7 repelling beads joined by 11 springs

Classical beads a to g move in three dimensions. Each of the springs ab, ad, ae, bc, be, cd, cf, cg, de, ef, fg has the energy r²/2, and each of the 21 pairs of beads adds 1/r², r being their distance. Springs can cross. Enclose the lowest energy E₀.

Bounds are rounded outwards (lower ones down, upper ones up), the best c down, and energies in other dimensions up. Gaps come from the printed bounds.

For any w > 0, 1/r² ≥ m(w) − wr²/2 with m = √(2w), and equality at w = 2/r⁴. Giving each pair a weight w leaves Σ m(w) plus a quadratic form in the positions, with the matrix Ω = L − L(w), where L is the springs' graph Laplacian and L(w) that of the weights. So Ω ⪰ 0 proves E₀ ≥ Σ m(w).

Equal weights. The degrees are 3, 3, 4, 3, 4, 3, 2, and det(λ − L) = λ(λ − 3)(λ⁵ − 19λ⁴ + 138λ³ − 474λ² + 755λ − 427). Its lowest nonzero root, 1.2223, must cover the eigenvalue 7w of L(w), so w = 0.1746 (rounded down) and E₀ ≥ 12.40.

Paths. There are 11, 9, 1 pairs at graph distances D = 1, 2, 3. Try w = c/D⁴. By Cauchy–Schwarz a pair's r² is at most D times the sum of r² along a shortest path, so it loads each spring there by c/D³, shared equally among such paths. The loads, divided by c, are
ef: 1 + (10/3)/8 + (1/3)/27 = 1.429
bc cd: 1 + (8/3)/8 + (1/3)/27 = 1.3457
cg: 1 + 2/8 + (2/3)/27 = 1.2747
cf: 1 + (4/3)/8 = 1.1667
be de: 1 + (7/6)/8 = 1.1458
ae fg: 1 + 1/8 + (1/3)/27 = 1.1373
ab ad: 1 + (5/6)/8 + (1/3)/27 = 1.1165
Loads up to 1 keep Ω ⪰ 0, so c ≈ 0.6998. The unrounded c gives m ≈ 1.1830, 0.2958, 0.1314 and E₀ ≥ 15.80. Testing Ω directly allows c = 0.802, for 16.92.

Free weights. E is convex in the Gram matrix of the beads, so its minimum in 6 dimensions is easy to find, and its unrounded distances give the best w, here rounded down.
pairs | D | r | w | m
ab ad | 1 | 1.245 | 0.832 | 1.28996
ae | 1 | 1.221 | 0.9 | 1.34164
bc cd | 1 | 1.371 | 0.566 | 1.06395
be de | 1 | 1.258 | 0.798 | 1.26333
cf | 1 | 1.243 | 0.838 | 1.29460
cg | 1 | 1.281 | 0.743 | 1.21902
ef | 1 | 1.377 | 0.555 | 1.05357
fg | 1 | 1.236 | 0.858 | 1.30996
ac | 2 | 2.062 | 0.11 | 0.46904
af | 2 | 2.479 | 0.0529 | 0.32527
bd | 2 | 1.604 | 0.302 | 0.77717
bf df | 2 | 1.928 | 0.144 | 0.53666
bg dg | 2 | 2.469 | 0.0538 | 0.32802
ce | 2 | 1.553 | 0.343 | 0.82825
eg | 2 | 2.412 | 0.059 | 0.34351
ag | 3 | 3.252 | 0.0178 | 0.18868
Ω has the diagonal 0.255, 0.304, 0.834, 0.304, 0.547, 0.408, 0.215, and exact elimination finds only the positive pivots 0.255, 0.194, 0.111, 0.004, 0.008, 0.003. So E₀ ≥ 18.1145. Weights of 14 digits (<0.01 s) give 18.123631, and with the best of 150 descents in 3D,
18.123631 ≤ E₀ ≤ 18.123632.

Relative to the upper bound, the gap is 32% with equal weights, 13% with paths, 6.6% with the best c and under 0.0001% with free weights. The relaxed optimum spans 3 dimensions (numerically), with Σx² = 7.26, 1.38, 1.29 along its principal axes. The best energies found in 1D (25.2524) and in 2D (19.1787) obey the same bound.